Six bosons around a charge 18 in a plasma of screening length 25/9

In atomic units and in the continuum, six bosons around a fixed nucleus have H = Σ (pᵢ²/2 − 18y(rᵢ)) + Σ y(rᵢⱼ), with y = e^(−0.36r)/r and 15 pairs. Bound the lowest energy E.

Final and intermediate bounds are rounded outwards (lower ones down, upper ones up). Gaps come from the printed bounds.

1. Hulthén's potential. The s levels of Hulthén's −18δ/(e^(δr) − 1) are −(18/k − kδ/2)₊²/2, for k = 1, 2, …. The same formula with k > ℓ bounds the others, as lowering the centrifugal 1/r² to δ²/(4 sinh²(δr/2)) keeps it solvable. With δ = 0.36 that potential lies below −18y, so without repulsion E ≥ −6·17.82²/2 ≥ −952.7.
δ = 0.72 fits better: with x = 0.36r, y exceeds δ/(e^(δr) − 1) by 0.36e^(−x)(1/x − 1/sinh x) ≤ 0.36x·e^(−x)/6 < 0.36/16. That costs at most 0.41 a particle, and E ≥ −6·(17.64²/2 + 0.41) ≥ −936.0.

2. Bazley's projection. That potential's ground state is (e^(−17.64r) − e^(−18.36r))/r, at −155.5848, and everything else lies at least 121.3056 higher. In it
⟨e^(0.36r)⟩ = (1/34.92 − 2/35.64 + 1/36.36)/(1/35.28 − 2/36 + 1/36.72) ≤ 1.031,
⟨r·e^(0.36r)⟩ = (1/34.92² − 2/35.64² + 1/36.36²)/(1/35.28 − 2/36 + 1/36.72) ≤ 0.08678.
As 1/y(r₁₂) ≤ (r₁ + r₂)e^(0.36(r₁ + r₂)), Cauchy–Schwarz makes y(r₁₂) at least 1/(2·1.031·0.08678) ≥ 5.588 times the projector on two such orbitals. With n particles in the orbital, the extra energy is at least 15·5.588 (n = 6), 10·5.588 + 121.3056 (n = 5), 6·5.588 + 2·121.3056 (n = 4), 3·5.588 + 3·121.3056 (n = 3), 5.588 + 4·121.3056 (n = 2), 5·121.3056 (n = 1) or 6·121.3056 (n = 0). So E ≥ −936.0 + 15·5.588 ≥ −852.2.

3. Trial states. In e^(−18r), ⟨y(r)⟩ = 4·18³/36.36² ≥ 17.6453. The distance u = r₁₂ has the density (2916u² + 104976u³ + 1259712u⁴)e^(−36u), so ⟨y(r₁₂)⟩ = 18³/(2·36.36²) + 2·18⁴/36.36³ + 4·18⁵/36.36⁴ ≤ 10.898. Hence E ≤ 6·(18²/2 − 18·17.6453) + 15·10.898 ≤ −770.2.
In e^(−16.4r), ⟨y(r)⟩ = 4·16.4³/33.16² ≥ 16.0458 and ⟨y(r₁₂)⟩ = 16.4³/(2·33.16²) + 2·16.4⁴/33.16³ + 4·16.4⁵/33.16⁴ ≤ 9.8985. Hence E ≤ 6·(16.4²/2 − 18·16.0458) + 15·9.8985 ≤ −777.5.

Result: −852.2 ≤ E ≤ −777.5. Relative to the trial state's total binding, 777.5, the gaps are 22.5% (δ = 0.36), 20.4% (δ = 0.72) and 9.6% (Bazley). With one particle fewer the energy is at least −5·(155.5848 + 0.41) + 10·5.588 ≥ −724.1, so the last one is bound by at least 53.4.

Second case. Six bosons around a fixed nucleus have H = Σ (pᵢ²/2 − 18y(rᵢ)) + Σ y(rᵢⱼ), with y = e^(−0.9r)/r and 15 pairs.

1. Hulthén's potential. With δ = 0.9 that potential lies below −18y, so without repulsion E ≥ −6·17.55²/2 ≥ −924.1.
δ = 1.8 fits better: with x = 0.9r, y exceeds δ/(e^(δr) − 1) by 0.9e^(−x)(1/x − 1/sinh x) ≤ 0.9x·e^(−x)/6 < 0.9/16. That costs at most 1.02 a particle, and E ≥ −6·(17.1²/2 + 1.02) ≥ −883.4.

2. Bazley's projection. That potential's ground state is (e^(−17.1r) − e^(−18.9r))/r, at −146.205, and everything else lies at least 120.285 higher. In it
⟨e^(0.9r)⟩ = (1/33.3 − 2/35.1 + 1/36.9)/(1/34.2 − 2/36 + 1/37.8) ≤ 1.080,
⟨r·e^(0.9r)⟩ = (1/33.3² − 2/35.1² + 1/36.9²)/(1/34.2 − 2/36 + 1/37.8) ≤ 0.09239.
As 1/y(r₁₂) ≤ (r₁ + r₂)e^(0.9(r₁ + r₂)), Cauchy–Schwarz makes y(r₁₂) at least 1/(2·1.080·0.09239) ≥ 5.010 times the projector on two such orbitals. With n particles in the orbital, the extra energy is at least 15·5.010 (n = 6), 10·5.010 + 120.285 (n = 5), 6·5.010 + 2·120.285 (n = 4), 3·5.010 + 3·120.285 (n = 3), 5.010 + 4·120.285 (n = 2), 5·120.285 (n = 1) or 6·120.285 (n = 0). So E ≥ −883.4 + 15·5.010 = −3233/4 ≥ −808.3.

3. Trial states. In e^(−18r), ⟨y(r)⟩ = 4·18³/36.9² ≥ 17.1326. The distance u = r₁₂ has the density (2916u² + 104976u³ + 1259712u⁴)e^(−36u), so ⟨y(r₁₂)⟩ = 18³/(2·36.9²) + 2·18⁴/36.9³ + 4·18⁵/36.9⁴ ≤ 10.398. Hence E ≤ 6·(18²/2 − 18·17.1326) + 15·10.398 ≤ −722.3.
In e^(−16.4r), ⟨y(r)⟩ = 4·16.4³/33.7² ≥ 15.5357 and ⟨y(r₁₂)⟩ = 16.4³/(2·33.7²) + 2·16.4⁴/33.7³ + 4·16.4⁵/33.7⁴ ≤ 9.4015. Hence E ≤ 6·(16.4²/2 − 18·15.5357) + 15·9.4015 ≤ −729.9.

Result: −808.3 ≤ E ≤ −729.9. Relative to the trial state's total binding, 729.9, the gaps are 26.6% (δ = 0.9), 21.0% (δ = 1.8) and 10.7% (Bazley). With one particle fewer the energy is at least −5·(146.205 + 1.02) + 10·5.010 ≥ −686.1, so the last one is bound by at least 43.8.

Third case. Six bosons around a fixed nucleus have H = Σ (pᵢ²/2 − 18y(rᵢ)) + Σ y(rᵢⱼ), with y = e^(−1.8r)/r and 15 pairs.

1. Hulthén's potential. With δ = 1.8 that potential lies below −18y, so without repulsion E ≥ −6·17.1²/2 ≥ −877.3.
δ = 3.6 fits better: with x = 1.8r, y exceeds δ/(e^(δr) − 1) by 1.8e^(−x)(1/x − 1/sinh x) ≤ 1.8x·e^(−x)/6 < 1.8/16. That costs at most 2.03 a particle, and E ≥ −6·(16.2²/2 + 2.03) = −799.5.

2. Bazley's projection. That potential's ground state is (e^(−16.2r) − e^(−19.8r))/r, at −131.22, and everything else lies at least 116.64 higher. In it
⟨e^(1.8r)⟩ = (1/30.6 − 2/34.2 + 1/37.8)/(1/32.4 − 2/36 + 1/39.6) ≤ 1.168,
⟨r·e^(1.8r)⟩ = (1/30.6² − 2/34.2² + 1/37.8²)/(1/32.4 − 2/36 + 1/39.6) ≤ 0.1032.
As 1/y(r₁₂) ≤ (r₁ + r₂)e^(1.8(r₁ + r₂)), Cauchy–Schwarz makes y(r₁₂) at least 1/(2·1.168·0.1032) ≥ 4.148 times the projector on two such orbitals. With n particles in the orbital, the extra energy is at least 15·4.148 (n = 6), 10·4.148 + 116.64 (n = 5), 6·4.148 + 2·116.64 (n = 4), 3·4.148 + 3·116.64 (n = 3), 4.148 + 4·116.64 (n = 2), 5·116.64 (n = 1) or 6·116.64 (n = 0). So E ≥ −799.5 + 15·4.148 ≥ −737.3.

3. Trial states. In e^(−18r), ⟨y(r)⟩ = 4·18³/37.8² ≥ 16.3265. The distance u = r₁₂ has the density (2916u² + 104976u³ + 1259712u⁴)e^(−36u), so ⟨y(r₁₂)⟩ = 18³/(2·37.8²) + 2·18⁴/37.8³ + 4·18⁵/37.8⁴ ≤ 9.6303. Hence E ≤ 6·(18²/2 − 18·16.3265) + 15·9.6303 ≤ −646.8.
In e^(−16.3r), ⟨y(r)⟩ = 4·16.3³/34.4² ≥ 14.6388 and ⟨y(r₁₂)⟩ = 16.3³/(2·34.4²) + 2·16.3⁴/34.4³ + 4·16.3⁵/34.4⁴ ≤ 8.5848. Hence E ≤ 6·(16.3²/2 − 18·14.6388) + 15·8.5848 ≤ −655.1.

Result: −737.3 ≤ E ≤ −655.1. Relative to the trial state's total binding, 655.1, the gaps are 33.9% (δ = 1.8), 22.0% (δ = 3.6) and 12.5% (Bazley). With one particle fewer the energy is at least −5·(131.22 + 2.03) + 10·4.148 ≥ −624.8, so the last one is bound by at least 30.3.